From DQ towards DQG, one inequality at a time: SeCl₂, (4e, 4o)

The model geometry is C2v, with these bond lengths in Å: each Se–Cl 2.17. Angle: Cl1–Se–Cl2 102°. H is the Coulomb Hamiltonian of 4 electrons in the 4 natural orbitals of a ¹A₁ CASSCF/cc-pVDZ solution, with 32 inner orbitals (14 a₁, 3 a₂, 6 b₁, 9 b₂) kept full. This finite model is defined by its integrals in double precision, and its lower bounds say nothing about the continuum.

Orbitals (C2v labels; main atomic weights):
1 (b₂): σ(Se–Cl); Cl 3p 67%, Se 4p 31%
2 (a₁): σ(Se–Cl); Cl 3p 55%, Se 4p 43%
3 (a₁): σ*(Se–Cl); Se 4p 47%, Cl 3p 39%
4 (b₂): σ*(Se–Cl); Se 4p 57%, Cl 3p 33%

The determinant Φ with occupations |2200⟩ lies at −3318.8079 hartree. E is H's lowest singlet eigenvalue, in millihartree (mEh) from there, and −E will be called the correlation energy. Starting from the DQ lower bound, how much does each short violated inequality of type G buy?

Energy bounds are rounded outwards (lower ones down, upper ones up). The gaps and percentages that follow come from the printed numbers.

⟨H⟩ is linear in the one- and two-electron density matrices (the moments), so its minimum under conditions that every state obeys is a lower bound, here certified in interval arithmetic. The minimizing moments are called the optimum. With annihilators a, occupations n = a†a and their total N, ⟨B†B⟩ ≥ 0 for any linear combination B of monomials aa (D), a†a† (Q) or a†a (G). The moments are spin-invariant, and obey the sum rules ⟨X(N − 4)⟩ = ⟨XS_z⟩ = 0 for X = 1 or a†a.

Full CI (12 ¹A₁ functions) gives a state Ψ with the leading weights |2200⟩ 0.960, |1111⟩ 0.018, |2020⟩ 0.0093, |0202⟩ 0.0059, |0220⟩ 0.0036, |2002⟩ 0.0025 and occupations 1.962, 1.958, 0.044, 0.036. Ψ proves E ≤ −34.311 and is numerically exact, so a lower bound's gap to that is its own slack. DQ gives E ≥ −63.0, a gap of 84% of the correlation energy, and DQG gives E ≥ −35.074 (2.2%, in 0.05 s). Each step below finds a few monomials that expose a violation in the last optimum, imposes the condition on all their combinations (a small block of its matrix), and minimizes again. Progress is given as a share of the way from DQ to DQG. Moments are uncertified, and those of the DQ optimum include the occupations 1.934, 1.935, 0.065, 0.066.

Step 1. The optimum violates G on orbitals 3, 4 [σ*(Se–Cl)]. Take B₁ = a†₃↑a₄↓ and B₂ = a†₄↑a₃↓.
rounded mean of | Ψ | DQ
B₁†B₁ = (1−n₃↑)n₄↓ = n₄↓ − n₃↑n₄↓ | 0.009 | −0.004
B₂†B₂ = n₃↓(1−n₄↑) = n₃↓ − n₃↓n₄↑ | 0.013 | −0.004
B₁†B₂ = a†₄↓a₃↑a†₄↑a₃↓ = −a†₄↑a†₄↓a₃↓a₃↑ | −0.009 | −0.018
The last column's −0.004 for B₁ is already impossible, and the cross term makes it worse. For B = B₁ + B₂, ⟨B†B⟩ = −0.004 − 0.004 − 2×0.018 = −0.044, against 0.004 in Ψ. Then E ≥ −60.8, up by 2.2, and 7.9% of the way.

Step 2. The optimum violates G on orbitals 1, 2 [σ(Se–Cl)] and 3, 4 [σ*(Se–Cl)]. Take B₁ = a†₃↓a₂↓, B₂ = a†₄↑a₁↑ and B₃ = a†₂↑a₃↑.
rounded mean of | Ψ | after step 1
B₁†B₁ = n₂↓(1−n₃↓) = n₂↓ − n₂↓n₃↓ | 0.972 | 0.965
B₂†B₂ = n₁↑(1−n₄↑) = n₁↑ − n₁↑n₄↑ | 0.975 | 0.965
B₃†B₃ = (1−n₂↑)n₃↑ = n₃↑ − n₂↑n₃↑ | 0.015 | 0.035
B₁†B₂ = a†₂↓a₃↓a†₄↑a₁↑ = −a†₂↓a†₄↑a₃↓a₁↑ | −0.002 | 0.000
B₁†B₃ = a†₂↓a₃↓a†₂↑a₃↑ = a†₂↑a†₂↓a₃↓a₃↑ | −0.096 | −0.186
B₂†B₃ = a†₁↑a₄↑a†₂↑a₃↑ = −a†₁↑a†₂↑a₄↑a₃↑ | 0.010 | 0.183
For B = B₁ − B₂ + 4B₃, the last column gives ⟨B†B⟩ = 0.965 + 0.965 + 16×0.035 − 2×0.000 − 8×0.186 − 8×0.183 = −0.462, against 1.343 in Ψ. Then E ≥ −51.2, up by 9.6, and 42% of the way.

Step 3. The optimum violates G on orbitals 1, 2 [σ(Se–Cl)] and 3, 4 [σ*(Se–Cl)]. Take B₁ = a†₄↓a₁↓, B₂ = a†₃↓a₂↓ and B₃ = a†₁↑a₄↑.
rounded mean of | Ψ | after step 2
B₁†B₁ = n₁↓(1−n₄↓) = n₁↓ − n₁↓n₄↓ | 0.975 | 0.972
B₂†B₂ = n₂↓(1−n₃↓) = n₂↓ − n₂↓n₃↓ | 0.972 | 0.970
B₃†B₃ = (1−n₁↑)n₄↑ = n₄↑ − n₁↑n₄↑ | 0.011 | 0.028
B₁†B₂ = a†₁↓a₄↓a†₃↓a₂↓ = −a†₁↓a†₃↓a₄↓a₂↓ | −0.012 | −0.009
B₁†B₃ = a†₁↓a₄↓a†₁↑a₄↑ = a†₁↑a†₁↓a₄↓a₄↑ | −0.077 | −0.140
B₂†B₃ = a†₂↓a₃↓a†₁↑a₄↑ = −a†₁↑a†₂↓a₄↑a₃↓ | 0.071 | 0.154
For B = B₁ − B₂ + 5B₃, the last column gives ⟨B†B⟩ = 0.972 + 0.970 + 25×0.028 + 2×0.009 − 10×0.140 − 10×0.154 = −0.280, against 0.766 in Ψ. Then E ≥ −47.8, up by 3.4, and 54% of the way.

Step 4. The optimum violates G on orbitals 1, 2 [σ(Se–Cl)] and 3, 4 [σ*(Se–Cl)]. Take B₁ = a†₄↑a₁↑, B₂ = a†₄↓a₁↓ and B₃ = a†₂↑a₃↑.
rounded mean of | Ψ | after step 3
B₁†B₁ = n₁↑(1−n₄↑) = n₁↑ − n₁↑n₄↑ | 0.975 | 0.973
B₂†B₂ = n₁↓(1−n₄↓) = n₁↓ − n₁↓n₄↓ | 0.975 | 0.973
B₃†B₃ = (1−n₂↑)n₃↑ = n₃↑ − n₂↑n₃↑ | 0.015 | 0.027
B₁†B₂ = a†₁↑a₄↑a†₄↓a₁↓ = −a†₁↑a†₄↓a₄↑a₁↓ | 0.001 | 0.001
B₁†B₃ = a†₁↑a₄↑a†₂↑a₃↑ = −a†₁↑a†₂↑a₄↑a₃↑ | 0.010 | 0.119
B₂†B₃ = a†₁↓a₄↓a†₂↑a₃↑ = −a†₁↓a†₂↑a₄↓a₃↑ | 0.071 | 0.139
For B = B₁ + B₂ − 6B₃, the last column gives ⟨B†B⟩ = 0.973 + 0.973 + 36×0.027 + 2×0.001 − 12×0.119 − 12×0.139 = −0.176, against 1.520 in Ψ. Then E ≥ −47.5, up by 0.3, and 56% of the way.

Step 5. The optimum violates G on orbitals 1 [σ(Se–Cl)] and 3 [σ*(Se–Cl)]. Take B₁ = a†₁↑a₁↓ and B₂ = a†₃↑a₃↓.
rounded mean of | Ψ | after step 4
B₁†B₁ = (1−n₁↑)n₁↓ = n₁↓ − n₁↑n₁↓ | 0.009 | 0.000
B₂†B₂ = (1−n₃↑)n₃↓ = n₃↓ − n₃↑n₃↓ | 0.009 | −0.001
B₁†B₂ = a†₁↓a₁↑a†₃↑a₃↓ = a†₁↓a†₃↑a₃↓a₁↑ | 0.001 | 0.004
The last column's −0.001 for B₂ is already impossible, and the cross term makes it worse. For B = B₁ − B₂, ⟨B†B⟩ = 0.000 − 0.001 − 2×0.004 = −0.009, against 0.016 in Ψ. Then E ≥ −47.3, up by 0.2, and 56% of the way.

Step 6. The optimum violates G on orbitals 1, 2 [σ(Se–Cl)] and 3, 4 [σ*(Se–Cl)]. Take B₁ = a†₄↓a₁↓, B₂ = a†₃↓a₂↓ and B₃ = a†₂↑a₃↑.
rounded mean of | Ψ | after step 5
B₁†B₁ = n₁↓(1−n₄↓) = n₁↓ − n₁↓n₄↓ | 0.975 | 0.973
B₂†B₂ = n₂↓(1−n₃↓) = n₂↓ − n₂↓n₃↓ | 0.972 | 0.971
B₃†B₃ = (1−n₂↑)n₃↑ = n₃↑ − n₂↑n₃↑ | 0.015 | 0.029
B₁†B₂ = a†₁↓a₄↓a†₃↓a₂↓ = −a†₁↓a†₃↓a₄↓a₂↓ | −0.012 | −0.007
B₁†B₃ = a†₁↓a₄↓a†₂↑a₃↑ = −a†₁↓a†₂↑a₄↓a₃↑ | 0.071 | 0.130
B₂†B₃ = a†₂↓a₃↓a†₂↑a₃↑ = a†₂↑a†₂↓a₃↓a₃↑ | −0.096 | −0.130
For B = B₁ − B₂ − 6B₃, the last column gives ⟨B†B⟩ = 0.973 + 0.971 + 36×0.029 + 2×0.007 − 12×0.130 − 12×0.130 = −0.118, against 0.507 in Ψ. Then E ≥ −46.3, up by 1.0, and 60% of the way.

Step 7. The optimum violates G on orbitals 1, 2 [σ(Se–Cl)] and 3, 4 [σ*(Se–Cl)]. Take B₁ = a†₃↑a₂↑, B₂ = a†₃↓a₂↓ and B₃ = a†₁↑a₄↑.
rounded mean of | Ψ | after step 6
B₁†B₁ = n₂↑(1−n₃↑) = n₂↑ − n₂↑n₃↑ | 0.972 | 0.970
B₂†B₂ = n₂↓(1−n₃↓) = n₂↓ − n₂↓n₃↓ | 0.972 | 0.970
B₃†B₃ = (1−n₁↑)n₄↑ = n₄↑ − n₁↑n₄↑ | 0.011 | 0.025
B₁†B₂ = a†₂↑a₃↑a†₃↓a₂↓ = −a†₂↑a†₃↓a₃↑a₂↓ | 0.001 | 0.000
B₁†B₃ = a†₂↑a₃↑a†₁↑a₄↑ = −a†₁↑a†₂↑a₄↑a₃↑ | 0.010 | 0.113
B₂†B₃ = a†₂↓a₃↓a†₁↑a₄↑ = −a†₁↑a†₂↓a₄↑a₃↓ | 0.071 | 0.126
For B = B₁ + B₂ − 7B₃, the last column gives ⟨B†B⟩ = 0.970 + 0.970 + 49×0.025 + 2×0.000 − 14×0.113 − 14×0.126 = −0.181, against 1.351 in Ψ. Then E ≥ −46.1, up by 0.2, and 61% of the way.

Step 8. The optimum violates G on orbitals 1, 2 [σ(Se–Cl)] and 3, 4 [σ*(Se–Cl)]. Take B₁ = a†₄↑a₃↑, B₂ = a†₂↓a₁↓ and B₃ = a†₁↑a₂↑.
rounded mean of | Ψ | after step 7
B₁†B₁ = n₃↑(1−n₄↑) = n₃↑ − n₃↑n₄↑ | 0.0217 | 0.0077
B₂†B₂ = n₁↓(1−n₂↓) = n₁↓ − n₁↓n₂↓ | 0.0207 | 0.0077
B₃†B₃ = (1−n₁↑)n₂↑ = n₂↑ − n₁↑n₂↑ | 0.0183 | 0.0069
B₁†B₂ = a†₃↑a₄↑a†₂↓a₁↓ = a†₂↓a†₃↑a₄↑a₁↓ | 0.0078 | 0.0003
B₁†B₃ = a†₃↑a₄↑a†₁↑a₂↑ = a†₁↑a†₃↑a₄↑a₂↑ | 0.0123 | 0.0072
B₂†B₃ = a†₁↓a₂↓a†₁↑a₂↑ = a†₁↑a†₁↓a₂↓a₂↑ | 0.0096 | 0.0067
For B = B₁ + B₂ − B₃, the last column gives ⟨B†B⟩ = 0.0077 + 0.0077 + 0.0069 + 2×0.0003 − 2×0.0072 − 2×0.0067 = −0.0049, against 0.0325 in Ψ. Then E ≥ −45.8, up by 0.3, and 62% of the way.

Step 9. The optimum violates G on orbitals 1, 2 [σ(Se–Cl)]. Take B₁ = a†₁↑a₁↓ and B₂ = a†₂↑a₂↓.
rounded mean of | Ψ | after step 8
B₁†B₁ = (1−n₁↑)n₁↓ = n₁↓ − n₁↑n₁↓ | 0.0089 | 0.0015
B₂†B₂ = (1−n₂↑)n₂↓ = n₂↓ − n₂↑n₂↓ | 0.0090 | 0.0008
B₁†B₂ = a†₁↓a₁↑a†₂↑a₂↓ = a†₁↓a†₂↑a₂↓a₁↑ | −0.0087 | −0.0021
In the last column the cross term's size exceeds the Cauchy–Schwarz limit √(0.0015×0.0008) = 0.0011. For B = B₁ + B₂, ⟨B†B⟩ = 0.0015 + 0.0008 − 2×0.0021 = −0.0019, against 0.0005 in Ψ. Then E ≥ −45.7, up by 0.1, and 62% of the way.

Step 10. The optimum violates G on orbitals 1, 2 [σ(Se–Cl)] and 3, 4 [σ*(Se–Cl)]. Take B₁ = a†₃↑a₁↓, B₂ = a†₄↑a₂↓ and B₃ = a†₁↑a₃↓.
rounded mean of | Ψ | after step 9
B₁†B₁ = n₁↓(1−n₃↑) = n₁↓ − n₁↓n₃↑ | 0.96808 | 0.96784
B₂†B₂ = n₂↓(1−n₄↑) = n₂↓ − n₂↓n₄↑ | 0.96910 | 0.96764
B₃†B₃ = (1−n₁↑)n₃↓ = n₃↓ − n₁↑n₃↓ | 0.00903 | 0.02170
B₁†B₂ = a†₁↓a₃↑a†₄↑a₂↓ = −a†₁↓a†₄↑a₃↑a₂↓ | −0.00784 | −0.00092
B₁†B₃ = a†₁↓a₃↑a†₁↑a₃↓ = −a†₁↑a†₁↓a₃↓a₃↑ | 0.05940 | 0.07555
B₂†B₃ = a†₂↓a₄↑a†₁↑a₃↓ = a†₁↑a†₂↓a₄↑a₃↓ | −0.07125 | −0.12539
For B = B₁ − 2B₂ − 15B₃, the last column gives ⟨B†B⟩ = 0.96784 + 4×0.96764 + 225×0.02170 + 4×0.00092 − 30×0.07555 − 60×0.12539 = −0.06532, against 0.85059 in Ψ. Then E ≥ −45.7, with no visible gain.

Some later steps, taken in the same way:
step | type | the block's lowest eigenvalue | E ≥ | of the way | gap over −E
15 | G | −0.00015 | −45.7 | 62% | 33%
19 | G | −0.000025 | −45.7 | 62% | 33%

At step 10, withdrawing the block of step 1, 2, 3, 4, 5, 6, 7, 8, 9 or 10 would cost 0.1, under 0.1, 1.3, under 0.1, under 0.1, 1.4, 0.2, 0.3, 0.1 or under 0.1 mEh. After step 19 the search finds nothing more to add. After step 19, the whole matrix still has an eigenvalue of −0.072 in G.